The spinless Salpeter equation for a particle of mass 1 in a Woods–Saxon well

In the continuum in three dimensions (ħ = c = 1), H = √(p² + 1) + V(r), with V = −1.2/(1 + e^(r − 6)). Bound the lowest level E for ℓ = 0, 1 and 3. Gaps are relative to the binding energy below 1.

Bounds are rounded outwards (lower ones down, upper ones up). Gaps and other percentages come from the printed numbers.

Two local substitutes for the root give lower bounds. One is Herbst's inequality, which in the sector ℓ is |p| ≥ C/r with C = 2Γ(ℓ/2 + 1)²/Γ(ℓ/2 + ½)². It's applied after √(p² + 1) ≥ s|p| + √(1 − s²) for any s in [0, 1]. The other uses that the square root is operator monotone: for any φ(r), 1 + p² ≥ M = 1 + φ′ + (2ℓ + 2)φ/r − φ², so H ≥ V + √M if M ≥ 0. From above, the root lies below each tangent (1 + p² + μ²)/(2μ), which gives a Schrödinger operator, and Ritz's method can take it exactly in momentum space. All bounds are proved in interval arithmetic. Brackets show the gap to the best bound on the other side.

For ℓ = 0, where the binding energy is about 1.01 (uncertified):
- With C = 2/π and s = 0.27, V + 0.27C/r ≥ −1.097, with its minimum at r ≈ 2.4, and the mass adds about 0.963, so E ≥ −0.14 (13%).
- φ = 15r/(100 + r²) gives M = 1 + 45/(100 + r²) − 255r²/(100 + r²)² and E ≥ −0.039 (3.1%), tightest at r ≈ 3.1.
- φ = 27r/(100 + r²) − 3.5r/(25 + r²) gives M = 1 − 10.5/(25 + r²) + 81/(100 + r²) − 5.25r²/(25 + r²)² + 189r²/((100 + r²)(25 + r²)) − 783r²/(100 + r²)² and E ≥ −0.022 (1.4%), tightest at r ≈ 3.2.
- The best φ solves a Klein–Gordon problem: a validated node count shows 1 + p² ≥ max(−0.00828 − V, 0)², so E ≥ −0.00828 (0.074%).
- The nonrelativistic tangent μ = 1 adds 1 to the level of p²/2 + V, at most −0.996965, so E ≤ 0.00304 (1.1%).
- The tangent μ = 1.12 adds about 1.006429 to the level of p²/2.24 + V, at most −1.010591, so E ≤ −0.00416 (0.41%).
- The radial function e^(−0.58r) has ⟨V⟩ ≈ −1.108405 and ⟨p²⟩ = 0.3364, so Jensen's inequality would put its kinetic term below 1.156028. Its momentum density, ∝ p²/(p² + 0.3364)⁴, gives about 1.141747, so E ≤ 0.03335 (4.1%).
- Polynomials of 4, 6 and 8 terms times e^(−2.5r) give E ≤ 0.08153, −0.00003 and −0.00753 (1.1 s).
So −0.00828 ≤ E ≤ −0.00753, a gap of 0.074%.

For ℓ = 1, where the binding energy is about 0.862 (uncertified):
- With C = π/2 and s = 0.44, V + 0.44C/r ≥ −0.9153, with its minimum at r ≈ 3.2, and the mass adds about 0.8980, so E ≥ −0.018 (18%).
- φ = 20r/(100 + r²) gives M = 1 + 100/(100 + r²) − 440r²/(100 + r²)² and E ≥ 0.098 (4.7%), tightest at r ≈ 3.8.
- φ = 28r/(100 + r²) − 3.1r/(25 + r²) gives M = 1 − 15.5/(25 + r²) + 140/(100 + r²) − 3.41r²/(25 + r²)² + 173.6r²/((100 + r²)(25 + r²)) − 840r²/(100 + r²)² and E ≥ 0.112 (3.0%), tightest at r ≈ 3.5.
- The best φ gives E ≥ 0.1370 (0.14%).
- The nonrelativistic tangent μ = 1 adds 1 to the level of p²/2 + V, at most −0.83311, so E ≤ 0.1669 (3.5%).
- The tangent μ = 1.22 adds about 1.01984 to the level of p²/2.44 + V, at most −0.87590, so E ≤ 0.1440 (0.81%).
- The radial function r e^(−0.76r) has ⟨V⟩ ≈ −1.05721 and ⟨p²⟩ = 0.5776, so Jensen's inequality would put its kinetic term below 1.25603. Its momentum density, ∝ p⁴/(p² + 0.5776)⁶, gives about 1.23854, so E ≤ 0.1814 (5.2%).
- Polynomials of 4, 6 and 8 terms times r e^(−2.5r) give E ≤ 0.2253, 0.1419 and 0.1382 (1.2 s).
So 0.1370 ≤ E ≤ 0.1382, a gap of 0.14%.

For ℓ = 3, where the binding energy is about 0.551 (uncertified):
- With C = 9π/8 and s = 0.66, V + 0.66C/r ≥ −0.475, with its minimum at r ≈ 4.1, and the mass adds about 0.7513, so E ≥ 0.276 (31%).
- φ = 9r/(25 + r²) gives M = 1 + 81/(25 + r²) − 99r²/(25 + r²)² and E ≥ 0.361 (16%), tightest at r ≈ 4.3.
- φ = 6r/(25 + r²) + 34r/(400 + r²) gives M = 1 + 54/(25 + r²) + 306/(400 + r²) − 48r²/(25 + r²)² − 408r²/((25 + r²)(400 + r²)) − 1224r²/(400 + r²)² and E ≥ 0.385 (12%), tightest at r ≈ 4.3.
- The best φ gives E ≥ 0.4480 (0.28%).
- The nonrelativistic tangent μ = 1 adds 1 to the level of p²/2 + V, at most −0.45775, so E ≤ 0.5423 (17%).
- The tangent μ = 1.44 adds about 1.06722 to the level of p²/2.88 + V, at most −0.60796, so E ≤ 0.4593 (2.1%).
- The radial function r³ e^(−1.1r) has ⟨V⟩ ≈ −0.97343 and ⟨p²⟩ = 1.21, so Jensen's inequality would put its kinetic term below 1.48661. Its momentum density, ∝ p⁸/(p² + 1.21)¹⁰, gives about 1.46235, so E ≤ 0.4890 (7.4%).
- Polynomials of 4, 6 and 8 terms times r³ e^(−2r) give E ≤ 0.45039, 0.44972 and 0.44955 (1.3 s).
So 0.4480 ≤ E ≤ 0.44955, a gap of 0.28%. The last Ritz step gained 11% of that.

The step from ℓ = 0 to ℓ = 1 is therefore between 0.1445 and 0.1465.